Forces and potentials from energy bounds for ¹A₁, ³A₁ and ³E in LiH₄⁵⁺ (square pyramid, R = 1.5 bohr)

Two electrons move in the continuum around fixed nuclei: Li is the apex of a square pyramid with every edge R, and H(1), H(2), H(3) and H(4) go round its base, where R = 1.5. In atomic units Ĥ = h₁ + h₂ + 1/r₁₂, with h = −∇²/2 − 3/r_Li − 1/r_H(1) − 1/r_H(2) − 1/r_H(3) − 1/r_H(4). Energies omit the nuclear repulsion, 4·1/1.5 + 4·3/1.5 + 2·1/2.1213 ≈ 11.609. The point group is C4v, with Li at (0, 0, 0.61) and H(1) at (1.06, 0, −0.45) and the others placed by symmetry. In each of the sectors ¹A₁ (totally symmetric), ³A₁ and ³E (transforming like x), the levels are E₀ ≤ E₁ ≤ …, with each multiplet counted once. What does an enclosure of E₀ prove about the exact state?

Bounds are rounded outwards (lower ones and ρ down, upper ones up), and the factor 2λ + 2c − s is rounded up. Relative widths come from the printed numbers.

Certified lower bounds on the levels of h include −7.214 (1a₁), −4.433 (2a₁), −3.879 (1e), −2.967 (3a₁), −2.538 (2e), −2.497 (4a₁) and −1.981 (3e). Their sums bound the levels of Ĥ, as the repulsion is positive. Bazley's projection, 1/r₁₂ ≥ (Q r₁₂ Q)⁻¹ with Q spanned by the pairs of 36 orbitals, restores part of it:

sector | some low configurations without repulsion | Bazley's E₀ ≥ | Bazley's E₁ ≥
¹A₁ | (1a₁)² −14.428, 1a₁ 2a₁ −11.647, 1a₁ 3a₁ −10.181 | −12.888 | −10.750
³A₁ | 1a₁ 2a₁ −11.647, 1a₁ 3a₁ −10.181, 1a₁ 4a₁ −9.711 | −10.928 | −9.519
³E | 1a₁ 1e −11.093, 1a₁ 2e −9.752, 1a₁ 3e −9.195 | −10.386 | −9.134

A normalized ψ of K correlated Gaussians has λ = ⟨Ĥ⟩ and r = (Ĥ − λ)ψ. Even with half its kinetic energy, h is certified to stay above −13. So with T the electrons' kinetic energy and any s > 0, Ĥ + c ≥ (T + s)/2 for c = 26 + s/2. Given ρ ≤ E₁ and μ ≥ ⟨r|(Ĥ + c)⁻¹|r⟩, the weighted Temple inequality bounds λ − E₀ by ε = μ(ρ + c)/(ρ − λ). Where Bazley's bound on E₀ is closer, ε is the distance to that. The part χ of ψ orthogonal to the exact state lies above ρ and has ⟨χ|Ĥ − E₀|χ⟩ ≤ ε, so ‖χ‖² ≤ b = ε/(ρ − λ) and ⟨χ|T|χ⟩ ≤ τ = 2ε + (2λ + 2c − s)b. By hydrogen's inequality ⟨χ|1/r|χ⟩ ≤ ‖χ‖‖∇χ‖, its 1/r₁₂ is at most √(bτ), and its Σ1/r over both electrons twice that. For an operator A ≥ 0, √⟨A⟩ obeys the triangle inequality, so the exact mean lies between the two values (√⟨ψ|A|ψ⟩ ± √⟨χ|A|χ⟩)², once the larger is divided by 1 − b. Each step is rounded outwards, with μ covering the rounding of λ, and each ± has one more unit in its last digit for the rounding of the root before it. Each Σ1/r is averaged over equivalent centres.

¹A₁ has ρ = −10.75, s = 5 and c = 28.5. Some smaller bases give:

K | λ | μ | ε | b | τ | √(T in ψ) ± √τ | exact T
16 | −12.7516 | 0.00508 | 0.0451 | 0.0226 | 0.690 | 2.647 ± 0.832 | [3.2, 12.4]
32 | −12.75347 | 0.000544 | 0.00482 | 0.00241 | 0.0736 | 2.648 ± 0.273 | [5.6, 8.6]
64 | −12.753657 | 4.30×10⁻⁵ | 0.000381 | 0.000191 | 0.00583 | 2.6476 ± 0.0765 | [6.61, 7.43]

At K = 128 (100 s), λ = −12.7536718 and μ = 3.79×10⁻⁶. Rounding up, ε = 0.0000336, b = 0.0000336/2.0036718 = 1.68×10⁻⁵, τ = 2·0.0000336 + 26.50·1.68×10⁻⁵ = 0.000513 and √(bτ) = 9.29×10⁻⁵.

A | mean in ψ | its root ± √(bound in χ) | exact mean | relative width
T | 7.00959 | 2.6476 ± 0.0228 | [6.88, 7.14] | 3.7%
1/r₁₂ | 1.507224 | 1.22769 ± 0.00965 | [1.483, 1.532] | 3.3%
Σ1/r_Li | 5.20600 | 2.2817 ± 0.0138 | [5.14, 5.27] | 2.5%
Σ1/r_H(1) | 1.41312 | 1.1887 ± 0.0138 | [1.380, 1.447] | 4.7%

³A₁ has ρ = −9.519, s = 5 and c = 28.5. Some smaller bases give:

K | λ | μ | ε | b | τ | √(T in ψ) ± √τ | exact T
16 | −10.9104 | 0.00732 | 0.0176 | 0.0127 | 0.419 | 2.505 ± 0.649 | [3.4, 10.1]
32 | −10.9133 | 0.000926 | 0.0127 | 0.00911 | 0.301 | 2.505 ± 0.550 | [3.8, 9.5]
64 | −10.91371 | 0.000101 | 0.00138 | 0.000990 | 0.0327 | 2.505 ± 0.182 | [5.3, 7.3]

At K = 128 (110 s), λ = −10.913746 and μ = 1.21×10⁻⁵. Rounding up, ε = 0.000165, b = 0.000165/1.394746 = 0.000119, τ = 2·0.000165 + 30.18·0.000119 = 0.00393 and √(bτ) = 0.000684.

A | mean in ψ | its root ± √(bound in χ) | exact mean | relative width
T | 6.27688 | 2.5054 ± 0.0628 | [5.96, 6.60] | 10%
1/r₁₂ | 0.70592 | 0.8402 ± 0.0263 | [0.662, 0.751] | 13%
Σ1/r_Li | 3.86972 | 1.9672 ± 0.0371 | [3.72, 4.02] | 7.8%
Σ1/r_H(1) | 1.57185 | 1.2537 ± 0.0371 | [1.48, 1.67] | 12%

³E has ρ = −9.134, s = 5 and c = 28.5. Some smaller bases give:

K | λ | μ | ε | b | τ | √(T in ψ) ± √τ | exact T
16 | −10.360 | 0.00860 | 0.026 | 0.0213 | 0.719 | 2.434 ± 0.849 | [2.5, 11.1]
32 | −10.3637 | 0.00175 | 0.0223 | 0.0182 | 0.614 | 2.434 ± 0.785 | [2.7, 10.6]
64 | −10.36440 | 0.000218 | 0.00344 | 0.00280 | 0.0945 | 2.434 ± 0.309 | [4.5, 7.6]

At K = 128 (61 s), λ = −10.364479 and μ = 3.37×10⁻⁵. Rounding up, ε = 0.000531, b = 0.000531/1.230479 = 0.000432, τ = 2·0.000531 + 31.28·0.000432 = 0.0146 and √(bτ) = 0.00252.

A | mean in ψ | its root ± √(bound in χ) | exact mean | relative width
T | 5.9265 | 2.434 ± 0.122 | [5.3, 6.6] | 22%
1/r₁₂ | 0.69600 | 0.8343 ± 0.0503 | [0.61, 0.79] | 26%
Σ1/r_Li | 3.66141 | 1.9135 ± 0.0711 | [3.39, 3.95] | 15%
Σ1/r_H(1) | 1.50070 | 1.2250 ± 0.0711 | [1.33, 1.69] | 24%

The total energy E is E₀ ∈ [λ − ε, λ] plus the centres' own [11.6094, 11.6095]. The virial theorem gives the force on a uniform stretch, −R dE/dR = E + ⟨T⟩:

state | E | E + ⟨T⟩ | dE/dR | the frame tends to
¹A₁ | [−1.1444, −1.1441] | [5.7356, 5.9959] | [−4.00, −3.82] | expand
³A₁ | [0.6954, 0.6958] | [6.6554, 7.2958] | [−4.87, −4.43] | expand
³E | [1.2443, 1.2451] | [6.5443, 7.8451] | [−5.24, −4.36] | expand

The exact means are ordered (with chains of overlapping ones in braces) as follows.
T: {³E, ³A₁} < ¹A₁
1/r₁₂: {³E, ³A₁} < ¹A₁
Σ1/r_Li: {³E, ³A₁} < ¹A₁
Σ1/r_H(1): {³E, ¹A₁, ³A₁}, where ¹A₁ lies below ³A₁